Cutting a C₁₉H₁₁ radical with one pentagon and four hexagons into fragments: lower bounds in the extended Hubbard model

The molecule is C₁₉H₁₁, with the SMILES [CH]1C=C2C3=CC=CC=C3C3=CC=CC4=C3C2=C1C=C4. Its 19 carbons, numbered in that order, have one π orbital each, and the 23 bonds are 1–2–…–19, 1–17, 3–16, 4–9, 10–15 and 14–19. The Hamiltonian is H = −t Σ hᵢⱼ + U Σ nᵢ↑nᵢ↓ + V Σ (nᵢ − 1)(nⱼ − 1), where hᵢⱼ = Σσ (c†ᵢσ cⱼσ + h.c.) hops along a bond. Here t = 1, U = 8 and V = 1.5 on the bonds, so energies are in units of t.

We bound E₀, the lowest energy of this finite lattice model with 19 π electrons, using interacting pieces of at most six atoms.

Bounds are rounded outwards (lower ones down, upper ones up, after a tiny safety margin that can shift even round values). Gaps and percentages come from the printed numbers.

From above, the best determinant found gives −6.523 and a matrix-product state of bond dimension 200 gives E₀ ≤ −8.348, with a hopping energy of −15.5. For a lower bound, put xᵢ = nᵢ − 1 and qᵢ = xᵢ²/2. Since Σxᵢ = 0, the on-site terms equal 8Σqᵢ, and any multiple μΣxᵢ can be subtracted. If H is cut into pieces, E₀ is at least the sum of their lowest eigenvalues, each taken over all electron numbers N and spins S (Anderson's bound).

Start with the bonds. Each term is shared equally among those of the 23 pieces that contain it. Here μ = 0. Like pieces share a row.

piece | how many | N, S | energy ≥
−h₁₂ + 4(q₁ + q₂) + (3/2)x₁x₂ | 7 | 2, 0 | −1.1085
−h₁,₁₇ + 4q₁ + (8/3)q₁₇ + (3/2)x₁x₁₇ | 8 | 2, 0 | −1.2834
−h₃₄ + (8/3)(q₃ + q₄) + (3/2)x₃x₄ | 8 | 2, 0 | −1.5001

So E₀ ≥ −7×1.1085 − 8×1.2834 − 8×1.5001 = −30.0275. The pieces' ground states disagree: ⟨q₃⟩ is 0.146 in {2, 3} but 0.180 in {3, 16} (the trial state has 0.059). Moving a little of a term to the piece where it contributes the higher energy raises the sum.

The next table tunes the shares, then adds a free-electron piece that spans the whole graph (its minimum is −Σ|one-electron levels|), and then lets overlapping pieces trade terms Sᵢ·Sⱼ, xᵢxⱼ and longer hops that cancel in the sum. Each entry has its own tuned μ.

pieces | how many | atoms in each | equal | tuned | free piece | trades | gap/hopping energy | seconds
bonds | 23 | 2 | −30.03 | −29.72 | −21.92 | −21.92 | 88% | 10
stars (an atom and its neighbours) | 19 | 3–4 | −15.16 | −11.22 | −11.22 | −11.14 | 18% | 11
connected triples | 35 | 3 | −17.44 | −14.07 | −14.06 | −14.00 | 36% | 24
pentagons and hexagons | 5 | 5–6 | −12.25 | −11.93 | −11.93 | −11.91 | 23% | 17
connected sets of four | 63 | 4 | −16.77 | −10.78 | −10.78 | −10.36 | 13% | 450
bonds with all their neighbours | 23 | 4–6 | −14.27 | −10.22 | −10.22 | −9.76 | 9.1% | 140

For the bonds with all their neighbours, the three steps remove 68%, 0% and 8% of the equal shares' gap. The stars end above the pentagons and hexagons, although the latter have up to six atoms.

Here is a whole certificate on the pentagons and hexagons, with the shares from the column “tuned” rounded. Here μ = −0.1. A piece's slack is its mean in the trial state less its bound.

piece | copies | N, S | energy ≥ | slack
−(h₁₂ + h₁,₁₇ + h₂₃) − 0.5h₃,₁₆ − 0.6h₁₆,₁₇ + 8(q₁ + q₂) + 2.9q₃ + 0.2q₁₆ + 4.2q₁₇ + 0.1(x₁ + x₂ + x₃ + x₁₇) + 1.5(x₁x₂ + x₁x₁₇ + x₂x₃) − 0.4(x₃x₁₆ + x₁₆x₁₇) | 1 | 5, 1/2 | −2.057 | 0.642
−(h₃₄ + h₉,₁₀) − 0.5h₃,₁₆ − 0.6h₄₉ − 0.8h₁₀,₁₅ − 0.4h₁₅,₁₆ + 5.1q₃ + 5.4q₄ + 5q₉ + 5.5q₁₀ + 3.7q₁₅ + 3.4q₁₆ + 0.1x₁₆ + 1.5(x₃x₄ + x₉x₁₀) + 1.9x₃x₁₆ + x₄x₉ + 1.1x₁₀x₁₅ + 0.9x₁₅x₁₆ | 1 | 6, 0 | −2.436 | 1.297
−(h₄₅ + h₅₆ + h₆₇ + h₇₈ + h₈₉) − 0.4h₄₉ + 2.6q₄ + 8(q₅ + q₆ + q₇ + q₈) + 3q₉ + 0.1(x₄ + x₅ + x₆ + x₇ + x₈ + x₉) + 1.5(x₄x₅ + x₅x₆ + x₆x₇ + x₇x₈ + x₈x₉) + 0.5x₄x₉ | 1 | 6, 0 | −2.744 | 0.508
−(h₁₀,₁₁ + h₁₁,₁₂ + h₁₂,₁₃ + h₁₃,₁₄) − 0.2(h₁₀,₁₅ + h₁₄,₁₅) + 2.5q₁₀ + 8(q₁₁ + q₁₂ + q₁₃) + 3.7q₁₄ + 0.1q₁₅ + 0.1(x₁₀ + x₁₁ + x₁₂ + x₁₃ + x₁₄ + x₁₅) + 1.5(x₁₀x₁₁ + x₁₁x₁₂ + x₁₂x₁₃ + x₁₃x₁₄) + 0.4x₁₀x₁₅ + 0.9x₁₄x₁₅ | 1 | 6, 0 | −2.276 | 0.466
−0.8h₁₄,₁₅ − (h₁₄,₁₉ + h₁₇,₁₈ + h₁₈,₁₉) − 0.6h₁₅,₁₆ − 0.4h₁₆,₁₇ + 4.3q₁₄ + 4.2q₁₅ + 4.4q₁₆ + 3.8q₁₇ + 8(q₁₈ + q₁₉) + 0.1(x₁₈ + x₁₉) + 0.6(x₁₄x₁₅ + x₁₅x₁₆) + 1.5(x₁₄x₁₉ + x₁₇x₁₈ + x₁₈x₁₉) + 1.9x₁₆x₁₇ | 1 | 6, 0 | −2.418 | 0.669

So E₀ ≥ −2.057 − 2.436 − 2.744 − 2.276 − 2.418 = −11.931. The slacks add up to 3.582, which is this certificate's gap up to rounding, and 36% of that lies in the piece on {3, 4, 9, 10, 15, 16}. The best entry in the table of all the cuts gives −9.76 ≤ E₀ ≤ −8.348.